Delsarte–Yudin bounds for 51 axes on ℝP² with the Yukawa repulsion exp(−6r)/r

N = 51 undirected axes in ℝ³ act as classical particles. Two at an angle θ have the distance r = sin θ. The energy E sums exp(−6r)/r over all 1275 pairs, and E₀ is its minimum.

Bounds are rounded outwards (lower ones down, upper ones up). Gaps come from the printed bounds, and shares of the gap are rounded so that they add up.

Write exp(−6r)/r as f(t), with t = cos²θ. The zonal polynomials of ℝP² are P₁ = (3t − 1)/2, P₂ = (35t² − 30t + 3)/8, P₃ = (231t³ − 315t² + 105t − 5)/16, P₄ = (6435t⁴ − 12012t³ + 6930t² − 1260t + 35)/128, P₅ = (46189t⁵ − 109395t⁴ + 90090t³ − 30030t² + 3465t − 63)/256, … By the addition theorem, each structure factor S_k = 1 + (2/51) Σ_pairs P_k(t) is a sum of squares. For h = Σ c_k P_k,
E = 1300.5 c₀ − 25.5 h(1) + Σ_pairs (f − h) + 25.5 Σ_(k≥1) c_k S_k,
so E₀ ≥ 1300.5 c₀ − 25.5 h(1) if h ≤ f and c₁, c₂, … ≥ 0.

Where should h touch f? The uniform moments are ⟨t^j⟩ = 1/3, 1/5, 1/7, 1/9, 1/11, 1/13, 1/15, 1/17, 1/19, … If S₁ to S_m vanished, a particle's 50 partners would have Σ t^j = 51⟨t^j⟩ − 1 = 16, 46/5, 44/7, 14/3, 40/11, 38/13, 12/5, 2, 32/19, … up to j = m. Rule m, the Gauss or Radau quadrature for these sums, puts w partners at each root t of a polynomial. As f's derivatives are nonnegative, its Hermite interpolant there is an h ≤ f. Each has c_k ≥ 0, and proves E₀ ≥ 25.5 Σ w f. The last column is the rule's own 1 + Σ w P_(m+1)(t), which no real configuration can make negative. All entries are calculated from the unrounded t and w.
m | polynomial | t (w) | f(t) | lower bound | S_(m+1)
1 | 25t − 8 | 8/25 (50) | 0.008609 | 10.9 | −18
2 | t(40t − 23) | 0 (22.17), 23/40 (27.83) | 0.002479, 0.03069 | 23.1 | −14
3 | 525t² − 430t + 41 | 0.110 (32.48), 0.709 (17.52) | 0.003692, 0.07278 | 35.5 | −12
4 | t(861t² − 910t + 185) | 0 (14.11), 0.275 (23.78), 0.782 (12.1) | 0.002479, 0.007088, 0.1303 | 45.4 | −9.9
5 | 1386t³ − 1785t² + 560t − 25 | 0.053 (23.1), 0.410 (17.89), 0.824 (9.01) | 0.002996, 0.01299, 0.1928 | 51.99 | −7.9
6 | t(2145t³ − 3234t² + 1365t − 140) | 0 (10.21), 0.151 (18.7), 0.508 (13.87), 0.848 (7.21) | 0.002479, 0.004318, 0.02121, 0.2475 | 55.73 | −5.8
7 | 49335t⁴ − 84084t³ + 43890t² − 7140t + 175 | 0.030 (17.36), 0.244 (15.17), 0.570 (11.21), 0.860 (6.26) | 0.002752, 0.006247, 0.02990, 0.2830 | 57.386 | −2.8
8 | t(60775t⁴ − 111540t³ + 66066t² − 13860t + 735) | 0 (7.22), 0.079 (14.1), 0.298 (12.74), 0.595 (9.97), 0.863 (5.97) | 0.002479, 0.003289, 0.007839, 0.03444, 0.2943 | 57.769 | 2.7
At m = 9, 46189t⁵ − 72930t⁴ + 30030t³ − 1155t + 42 has a root outside (0, 1). Rule 8 has S₁₀ = 9.3, S₁₁ = −5.7, S₁₂ = 1.1, S₁₃ = 0.13, S₁₄ = 0.65.

For an explicit h of degree 4, round the nodes to 0, 0.3, 0.3, 0.8, 0.8 (doubled where h is tangent). Calculated unrounded and shown to 4 decimals, f's divided differences are
order 0: 0.0025, 0.0079, 0.0079, 0.1528, 0.1528
order 1: 0.0181, 0.0339, 0.2898, 1.4071
order 2: 0.053, 0.5118, 2.2345
order 3: 0.5735, 3.4455
order 4: 3.5901
h = 0.0025 + 0.0181t + 0.053t(t − 0.3) + 0.5735t(t − 0.3)² + 3.5901t(t − 0.3)²(t − 0.8)
= 0.0025 − 0.2047t + 1.7552t² − 4.4526t³ + 3.5901t⁴
= 0.0481 + 0.1968 P₁ + 0.2184 P₂ + 0.1558 P₃ + 0.0714 P₄.
Here f − h = t(t − 0.3)²(t − 0.8)² f⁽⁵⁾(ξ)/120 ≥ 0, h(1) = 0.6905 and E₀ ≥ 44.

Rule 8 violates S₁₁ ≥ 0. Linear programs go further, with h ≤ f proved in interval arithmetic.
degree | k > 8 held at S_k ≈ 0 | nearest shells t (w) with w ≥ 0.01, uncertified | lower bound | next S_k ≤ −0.002 (k ≤ 26) | seconds
11 | 11 | 0.314 (11.62), 0.599 (9.71), 0.864 (5.94) | 57.803 | S₁₂ = −5.3 | 0.04
12 | 11, 12 | 0.361 (8.01), 0.606 (9.14), 0.864 (5.89) | 57.845 | S₁₃ = −4.6 | 0.05
13 | 11, 12, 13 | 0.446 (4.99), 0.618 (7.94), 0.865 (5.83) | 57.888 | S₁₄ = −3.6 | 0.05
14 | 11, 12, 13, 14 | 0.511 (5.51), 0.636 (5.98), 0.865 (5.78) | 57.920 | S₁₅ = −2.1 | 0.04
26 | 11, 12, 13, 14, 15, 18, 21, 22, 23, 24 | 0.542 (6.4), 0.651 (4.43), 0.865 (5.74) | 57.934 | – | 0.09

The best of 1000 numerical descents has, numerically, the point group D5d, 9 kinds of site and the Delaunay coordinations 5 (×6), 6 (×45), with t from 3×10⁻⁵ to 0.883. Its verified energy gives 57.934 ≤ E₀ ≤ 58.231. Relative to the upper bound, the gap is 81% at degree 1, 60% at 2, 39% at 3, 22% at 4, 11% at 5, 4.3% at 6, 1.5% at 7, 0.79% at 8, 0.74% at 11, 0.66% at 12, 0.59% at 13, 0.53% at 14 and 0.51% at 26.

Of the remaining gap of 0.297, Σ (f − h) supplies 54.2% (all shares are uncertified, and from unrounded values). Here the trial's pairs are assigned to the relaxed optimum's nearest shell in t, for the first 7 of 10:
r | partners, relaxed | partners, trial | share of gap
0.367 | 5.74 | 5.88 | 51.9%
0.591 | 4.43 | 4.31 | 1.6%
0.677 | 6.40 | 6.86 | 0.7%
0.821 | 7.10 | 4.51 | under 0.1%
0.877 | 3.51 | 6.47 | under 0.1%
0.903 | 4.39 | 3.92 | under 0.1%
0.960 | 6.45 | 4.31 | under 0.1%
The S_k supply 45.8%, with 16.2% from those that the next table leaves out. Forbidding P_k at degree 26 adds the last column to the relative gap. A 0 means zero within the solvers' tolerance.
k | c_k | relaxed S_k | trial S_k | share of gap | loss
1 | 0.304 | 0 | 0.00025 | 0.7% | 92%
2 | 0.375 | 0 | 0.00022 | 0.7% | 75%
5 | 0.153 | 0 | 0.0046 | 6.1% | 17%
6 | 0.0800 | 0 | 0.0010 | 0.7% | 8.3%
7 | 0.0325 | 0 | 0.016 | 4.6% | 3.3%
8 | 0.00819 | 0 | 0.11 | 8.0% | 0.69%
9 | 0 | 4.7 | 5.1 | 0% | 0
10 | 0 | 3.4 | 2.1 | 0% | 0
11 | 0.00201 | 0 | 0.51 | 8.8% | 0.18%

No slack term can exceed the gap, so a ground state has every r ≥ 0.22 (by interval bounds on the last f − h; the trial's least is 0.341) and S₁ ≤ 0.297/(25.5c₁) ≤ 0.039.